Inner projections for two particles on a sphere, with van der Waals repulsion

Two spin-½ fermions on the surface of a sphere in ℝ³ have H = −½(∇₁² + ∇₂²) + V, with V = 5/r⁶ along the chord r, for unit radius. E is the lowest level of symmetry ³D°, whose states are functions of r times (x₁y₂ − x₂y₁)(z₁ + z₂) + (x₁z₂ − x₂z₁)(y₁ + y₂).

Bounds are rounded outwards (lower ones down, upper ones up). Gaps come from the printed numbers.

Write the state as f(r) times the free state with orbital momenta 1 and 2. On f, H = 4 + K + V, and means ⟨…⟩ have the weight r³(4 − r²)² on [0, 2]. Here Krᵏ = ¼k(k + 8) rᵏ − k(k + 2) rᵏ⁻², so Kr = −3/r + (9/4)r and Kr² = −8 + 5r². Its levels are 0, 5, 12, … ⟨Krᵏ⟩ = 0 and ⟨r⟩ = 128/105 give ⟨r⁻¹⟩ = 32/35, ⟨r²⟩ = 8/5, ⟨r³⟩ = 512/231, ⟨r⁴⟩ = 16/5, ⟨r⁵⟩ = 2048/429, ⟨r⁶⟩ = 256/35, ⟨r⁷⟩ = 8192/715, ⟨r⁸⟩ = 128/7, ⟨r⁹⟩ = 32768/1105 and ⟨r¹⁰⟩ = 1024/21.

Schwarz's inequality gives V ≥ |g⟩⟨g|/⟨g²/V⟩ for any g. Choosing g = (K − ε)f makes this weaker repulsion solvable: it lifts as many of K's levels above ε as the quadratic form G = ⟨fg⟩ + ⟨g²/V⟩ has negative directions. Try f = 1, with Kf = 0 and 1/V = r⁶/5:
⟨r⁶f²⟩ = ⟨r⁶⟩ = 256/35.
So G = (256/175)ε² − ε, negative from 0 to 0.684. Hence E − 4 ≥ 0.683.

At ε = 2, one level must be lifted:
f = 1 − 1.8r + 0.021r²
g = 5.4/r − 2.168 − 0.45r + 0.063r²
⟨fg⟩ ≈ ⟨5.4/r − 11.888 + 3.5658r + 0.827472r² − 0.12285r³ + 0.001323r⁴⟩ ≈ −1.54808
⟨g²/V⟩ ≈ ⟨5.832r⁴ − 4.68288r⁵ − 0.0319552r⁶ + 0.52632r⁷ − 0.0141336r⁸ − 0.01134r⁹ + 0.0007938r¹⁰⟩ ≈ 1.54732.
G ≈ −0.00076 < 0, so E − 4 ≥ 2. Bazley's projection on 1, 2, 4, 8 and 16 of K's eigenfunctions gives 0.683, 1.692, 2.078, 2.1011 and 2.103639.

Building f from the first n of 1, r, r², …, with Rayleigh–Ritz in r², r³, r⁴, …, encloses E − 4. Gaps are relative to V's shift of this level, about 2.10.
n | lower | upper | gap | time
2 | 2.00 | 2.34 | 16% | 9 ms
3 | 2.00 | 2.15 | 7.1% | 10 ms
4 | 2.064 | 2.141 | 3.7% | 10 ms
6 | 2.096 | 2.108 | 0.57% | 20 ms
8 | 2.1029 | 2.1048 | 0.090% | 30 ms
12 | 2.10358 | 2.10371 | 0.0062% | 70 ms
16 | 2.103647 | 2.103661 | 0.00067% | 0.10 s
24 | 2.103654178 | 2.103654246 | 3.2×10⁻⁶% | 0.26 s
So 6.103654178 ≤ E ≤ 6.103654246.